Spin conditions in density-matrix bounds: ClO⁺, (12e, 8o)

The bond length is set to 1.49 Å. H is the Coulomb Hamiltonian of 12 electrons in the 8 natural orbitals of a CASSCF/cc-pVDZ solution, averaged equally over ³A₂ and ¹A₁, with 6 inner orbitals (4 a₁, 1 b₁, 1 b₂) kept full. This finite model is defined by its integrals in double precision, and its lower bounds say nothing about the continuum.

Orbitals (C2v labels; main atomic weights):
1 (a₁): mainly s (σ); Cl 3s 51%, O 2s 49%
2 (a₁): mainly s (σ); O 2s 44%, Cl 3s 42%
3 (a₁): σ; O 2p 57%, Cl 3p 39%
4 (b₁), 5 (b₂): π; Cl 3p 58%, O 2p 41%
6 (b₂), 7 (b₁): π*; O 2p 59%, Cl 3p 41%
8 (a₁): σ*; Cl 3p 47%, O 2p 33%

The determinant Φ with occupations |22222110⟩ and unpaired spins up lies at −533.8439 hartree. E is H's lowest triplet eigenvalue, in millihartree (mEh) from there, and −E will be called the correlation energy. How much does each way of imposing the spin tighten the lower bound, and can the bounds order the triplet and the singlet of this H?

Energy bounds are rounded outwards (lower ones down, upper ones up). The gaps and percentages that follow come from the printed numbers.

⟨H⟩ is linear in the one- and two-electron density matrices (the moments), so its minimum under conditions that every state obeys is a lower bound, here certified in interval arithmetic. The minimizing moments are called the optimum. With annihilators a, occupations n = a†a and their total N, ⟨B†B⟩ ≥ 0 for any linear combination B of monomials aa (D), a†a† (Q) or a†a (G). For aaa (T1) or a†aa (T2), the three-electron terms cancel in ⟨B†B + BB†⟩ ≥ 0. T2′ is ⟨B†B + CC†⟩ ≥ 0, where C is of type a†aa and B adds single annihilators to it.

Full CI (96 ³A₂ functions) gives a state Ψ with the leading weights |22222110⟩ 0.934, |22211220⟩ 0.024, |22121211⟩ 0.014, |22112121⟩ 0.014, |22022112⟩ 0.0075, |22011222⟩ 0.0016 and occupations 1.999, 1.997, 1.952, 1.959, 1.959, 1.041, 1.041, 0.053. Ψ proves E ≤ −92.874 and is numerically exact, so a lower bound's gap to that is its own slack. The lowest singlet (¹A₁, led by |22222200⟩ 0.456, |22222020⟩ 0.456) is at most −59.048 and the lowest quintet (⁵B₁, led by |22221111⟩ 0.964, |22211121⟩ 0.019) is at most 325.9.

With only ⟨X(N − 12)⟩ = 0, for X = 1 or a†a, every spin is admitted. ⟨X(S_z − 1)⟩ = 0 admits every S ≥ 1. ⟨S²⟩ = 2 on spin-averaged moments admits mixtures, such as 2/3 singlet and 1/3 quintet (2/3×0 + 1/3×6 = 2). Those trial states give 2/3×(−59.048) + 1/3×325.9 ≈ 69.3, which is above E, so this mixture does no harm. One can also fix ⟨S²⟩ together with any S_z of the triplet. In the top component, S_z = 1, which is Ψ's and has 7 ↑ and 5 ↓ electrons, ⟨S₋S₊⟩ = 2 − 1×2 = 0, so ⟨XS₊⟩ = 0 as well.

Lower bounds on E, with gaps over the correlation energy (– was not run):
imposed | moments | DQG | DQG+T1 | DQG+T1+T2′ | seconds | ⟨S²⟩ at DQG
no spin | 352 | −101.38 (9.2%) | −100.49 (8.2%) | −93.850 (1.1%) | 0.2/0.4/2.2 | 1.95
S², averaged | 352 | −100.21 (7.9%) | −99.76 (7.4%) | −93.850 (1.1%) | 0.1/0.3/1.8 | 2.00
S_z = 1 alone | 876 | −96.19 (3.6%) | −95.79 (3.1%) | – | 0.6/1.2 | 2.00
S², S_z = 0 | 876 | −99.39 (7.0%) | −98.96 (6.6%) | – | 0.5/0.9 | 2.00
S², S_z = 1, S₊ | 876 | −96.16 (3.5%) | −95.76 (3.1%) | −93.027 (0.16%) | 0.6/1.0/7.6 | 2.00

The top component closes 55% of the averaged DQG gap.

Even in the top component, the DQG optimum violates T1, for example on orbitals 5 [π] and 6, 7 [π*]. For B = a₇↓a₆↓a₅↓ (braces are anticommutators), {B†, B} = n₅↓n₆↓n₇↓ + (1−n₅↓)(1−n₆↓)(1−n₇↓) = 1 − n₅↓ − n₆↓ − n₇↓ + n₅↓n₆↓ + n₅↓n₇↓ + n₆↓n₇↓ has the mean 0.0004 in Ψ, but −0.0002 in that optimum. Alone, this inequality gains next to nothing.

There too, the DQG optimum violates T2, for example on orbitals 3 [σ], 4 [π], 7 [π*] and 8 [σ*]. Take B₁ = a†₈↑a₄↓a₃↓ and B₂ = a†₄↑a₇↓a₄↓.
rounded mean of | Ψ | DQG
{B₁†, B₁} = n₃↓n₄↓(1−n₈↑) + (1−n₃↓)(1−n₄↓)n₈↑ = n₈↑ + n₃↓n₄↓ − n₃↓n₈↑ − n₄↓n₈↑ | 0.93601 | 0.92945
{B₂†, B₂} = (1−n₄↑)n₄↓n₇↓ + n₄↑(1−n₄↓)(1−n₇↓) | 0.00034 | 0.00008
{B₁†, B₂} = [n₄↓ + (1−n₄↓)]a†₃↓a†₄↑a₈↑a₇↓ = a†₃↓a†₄↑a₈↑a₇↓ | −0.01563 | −0.01899
In the last column the cross term's size exceeds the Cauchy–Schwarz limit √(0.92945×0.00008) = 0.00862. For B = B₁ + 32B₂, ⟨B†B + BB†⟩ = 0.92945 + 1024×0.00008 − 64×0.01899 = −0.20399, against 0.28385 in Ψ. Alone, this 2×2 block gains next to nothing.

With averaged moments, the DQG optimum violates T1, for example on orbitals 3 [σ], 4, 5 [π] and 8 [σ*]. Take B₁ = a₈↑a₄↓a₄↑, B₂ = a₈↑a₅↓a₅↑ and B₃ = a₈↑a₃↓a₃↑.
rounded mean of | averaged Ψ | DQG
{B₁†, B₁} = n₄↑n₄↓n₈↑ + (1−n₄↑)(1−n₄↓)(1−n₈↑) = 1 − n₄↑ − n₄↓ − n₈↑ + n₄↑n₄↓ + n₄↑n₈↑ + n₄↓n₈↑ | 0.0171 | 0.0196
{B₂†, B₂} = n₅↑n₅↓n₈↑ + (1−n₅↑)(1−n₅↓)(1−n₈↑) | 0.0171 | 0.0196
{B₃†, B₃} = n₃↑n₃↓n₈↑ + (1−n₃↑)(1−n₃↓)(1−n₈↑) | 0.0026 | 0.0006
{B₁†, B₂} = [n₈↑ + (1−n₈↑)]a†₄↑a†₄↓a₅↓a₅↑ = a†₄↑a†₄↓a₅↓a₅↑ | 0.0003 | 0.0013
{B₁†, B₃} = [n₈↑ + (1−n₈↑)]a†₄↑a†₄↓a₃↓a₃↑ = a†₄↑a†₄↓a₃↓a₃↑ | 0.0016 | 0.0039
{B₂†, B₃} = [n₈↑ + (1−n₈↑)]a†₅↑a†₅↓a₃↓a₃↑ = a†₅↑a†₅↓a₃↓a₃↑ | 0.0016 | 0.0039
For B = B₁ + B₂ − 4B₃, the last column gives ⟨B†B + BB†⟩ = 0.0196 + 0.0196 + 16×0.0006 + 2×0.0013 − 8×0.0039 − 8×0.0039 = −0.0110, against 0.0508 in the averaged Ψ.

The singlet is bounded with averaged moments and ⟨S²⟩ = 0. With the top component's bounds and the two trial energies, that encloses its height above the triplet.
conditions | singlet ≥ | at least | at most
DQG | −66.07 | −66.07 − (−92.874) = 26.804 | −59.048 − (−96.16) = 37.112
DQG+T1 | −65.70 | −65.70 − (−92.874) = 27.174 | −59.048 − (−95.76) = 36.712
DQG+T1+T2′ | −59.915 | −59.915 − (−92.874) = 32.959 | −59.048 − (−93.027) = 33.979
DQG proves that the triplet is the lower of the two in these orbitals, and the last rung pins the splitting to a width of 1.020, or 3.0% of the trial energies' difference.